Quantum Max Cut on a graph with 5 vertices and 5 edges, with weights

On 5 qubits, hᵢⱼ = (1 − SWAPᵢⱼ)/2 projects on a singlet. Bound the top eigenvalue λ of Σ w hᵢⱼ over the 5 edges:
w = 3 on 2–3, 2–4, 3–4
w = 2 on 1–2, 4–5

Bounds are rounded outwards (lower ones down, upper ones up). Percentages come from the printed bounds, and the share of λ that the matching achieves is rounded down.

Any state's score bounds λ from below. A maximum cut, {1,3,5} | {2,4}, misses 2–4, and scores 10/2 as a product state. Singlets on the matching 1–2, 3–4 leave 1/4 on the other edges, and score 5 + 8/4 = 7.

From above, a star of d edges has Σh ≤ (d+1)/2, so the positive parts of 2⟨h⟩ − 1 form a fractional matching. Its dual, yᵢ + yⱼ ≥ w with y = 2 on {2,4} and 1 on {3} (0 elsewhere), gives λ ≤ (13 + 5)/2 = 9.

Squares of Hermitian operators are nonnegative, and expand by h² = h and {hᵢⱼ, hᵢₖ} = (hᵢⱼ + hᵢₖ − hⱼₖ)/2. Images are under (1 5)(2 4).
  (4 − 3h₁₂ − 2h₂₃ − h₂₄)² = 16 − 10.5h₁₂ − 8h₂₃ − 4.5h₂₄ − 3h₁₃ − 1.5h₁₄ − h₃₄, weight 8, 2 images
  (3 − 2(h₂₃ + h₂₄ + h₃₄))² = 9 − 6(h₂₃ + h₂₄ + h₃₄), weight 9
The weighted sum is ≥ 0, with constant 2×8×16 + 9×9 = 337. Dropping non-edges, each coefficient of −h should reach 42w:
  1–2, 4–5: 8×10.5 = 84
  2–3, 3–4: 8×8 + 8×1 + 9×6 = 126
  2–4: 2×8×4.5 + 9×6 = 126
So λ ≤ 337/42 < 8.0239.

Diagonalization certifies 7.62545 ≤ λ ≤ 7.62546. Measured from the lower end, the stars are 18% off and these squares 5.2%. At level k of a hierarchy, a semidefinite program finds the best sum of squares of degree-k polynomials in Paulis or swaps:
  Pauli level 1 (6 moments): λ ≤ 9.6251, 26% off
  swap level 1 (15 moments): λ ≤ 7.6711, 0.60% off
  Pauli level 2 (15 moments): λ ≤ 7.62546, <0.001% off
  swap level 2 (15 moments): λ ≤ 7.62546, <0.001% off

Uncertified ⟨h⟩ at swap level 1 (in brackets, the top eigenstate), for one edge of each symmetry class: 0.85 (0.84) on 1–2, 0.54 (0.57) on 2–3, 0.34 (0.29) on 2–4.

Total spin 5/2 scores 0. For each lower total spin S, the top eigenvalue, and its bound from swap level 1 with ⟨hS²⟩ = S(S+1)⟨h⟩ imposed:
  S = 3/2, irrep [4,1], dimension 5 − 1 = 4: x/2 ≈ 5.712, where x² − 13x + 18 = 0; bound 5.713
  S = 1/2, irrep [3,2], dimension 10 − 5 = 5: x/2 ≈ 7.625, where x³ − 30x² + 269x − 672 = 0; bound 7.626
Only S = 1/2 has a bound reaching λ.

By the printed squares alone, the matching achieves 7/8.0239 ≥ 87.2% of λ.